Pair binding on a triakis tetrahedron in the repulsive Hubbard model, over a range of U

The eight sites have one orbital each, and the 18 bonds are 1–2–3–4, 1–3, 1–4, 1–5, 1–6, 1–7, 2–4, 2–5, 2–6, 2–8, 3–5, 3–7, 3–8, 4–6, 4–7 and 4–8. The Hamiltonian is H = −t Σ hᵢⱼ + U Σ nᵢ↑nᵢ↓, where hᵢⱼ = Σσ (c†ᵢσ cⱼσ + h.c.) hops along a bond. Here t = 1, so energies are in units of t.

E(N) is the lowest energy of this finite model with N electrons, and Δ = E(8) + E(6) − 2E(7) is negative when a pair binds. What is its sign throughout 1.5 ≤ U ≤ 3?

Lower bounds are rounded down, intervals where Δ's sign is proved are rounded inwards, and those that contain a change of sign outwards. Percentages come from the printed intervals.

The one-electron levels are −4.854, −0.618 (three times), 1.618 (three times) and 1.854, so seven free electrons leave an open shell, with five in the three orbitals at −0.618. Values on a grid prove nothing in between, but each E is a minimum of functions linear in U, and so is concave. It therefore lies above the chord through any two lower bounds, between their points, and below the straight line ⟨H(U)⟩ of any one trial state, whose slope is that state's number of doubly occupied sites. The lower bounds below come from verified Cholesky factorizations (the numbers of multiplets are 3136 for N = 6, 3920 for N = 7 and 4900 for N = 8; 72 s in all), and the lines from the lowest state at each point, rounded upwards.

U | E(6) ≥ | line above E(6) | E(7) ≥ | line above E(7) | E(8) ≥ | line above E(8)
1.5 | −10.9083 | −11.9808 + 0.7151U | −10.7136 | −12.5628 + 1.233U | −10.5344 | −13.1505 + 1.7442U
1.75 | −10.7343 | −11.92 + 0.6777U | −10.4117 | −12.4803 + 1.1822U | −10.1057 | −13.0558 + 1.6859U
2 | −10.5693 | −11.8542 + 0.6426U | −10.1225 | −12.3864 + 1.132U | −9.6914 | −12.9474 + 1.6281U
2.3 | −10.3825 | −11.7699 + 0.6033U | −9.7918 | −12.2591 + 1.0729U | −9.2134 | −12.7994 + 1.5592U
2.5 | −10.2643 | −11.7111 + 0.5788U | −9.5811 | −12.1659 + 1.034U | −8.9061 | −12.69 + 1.5136U
2.7 | −10.1509 | −11.6505 + 0.5555U | −9.3782 | −12.0664 + 0.9957U | −8.6079 | −12.572 + 1.4683U
2.8 | −10.0959 | −11.6197 + 0.5443U | −9.2795 | −12.0143 + 0.9768U | −8.4622 | −12.5098 + 1.4456U
3 | −9.9893 | −11.5571 + 0.5227U | −9.0879 | −11.906 + 0.9394U | −8.1776 | −12.379 + 1.4006U

The lines above the mean of E(6) and E(8) from U = 2 and 2.3 meet at U ≈ 2.14695, at a height of −9.9633. The rival chord, under E(7), is at −9.9605 there and clears both ends too, so Δ < 0 on that whole interval. The points were chosen one at a time, each near the middle of a long stretch that was still open. Using every interval's chords and the lines from its two ends, they decide this much:

point added | proved | share of the range left open
1.5 and 3 | Δ < 0 on (1.5, 1.55); Δ > 0 on (2.98, 3) | 95%
2 | Δ < 0 on (1.5, 1.65) and (1.84, 2.07); Δ > 0 on (2.96, 3) | 72%
2.5 | Δ < 0 on (1.5, 1.65), (1.84, 2.14) and (2.4, 2.56); Δ > 0 on (2.94, 3) | 55%
2.8 | Δ < 0 on (1.5, 1.65), (1.84, 2.14) and (2.4, 2.59); Δ > 0 on (2.8, 3) | 44%
2.3 | Δ < 0 on (1.5, 1.65) and (1.84, 2.59); Δ > 0 on (2.8, 3) | 27%
2.7 | Δ < 0 on (1.5, 1.65) and (1.84, 2.73); Δ > 0 on (2.8, 3) | 17%
1.75 | Δ < 0 on (1.5, 2.736); Δ > 0 on (2.793, 3) | 3.8%

Δ changes sign somewhere in 2.736 ≤ U ≤ 2.793. Repulsion alone thus binds a pair here: at U = 1.75, two copies of the cluster gain at least 0.0161 (in units of t) by holding 6 and 8 electrons instead of 7 each.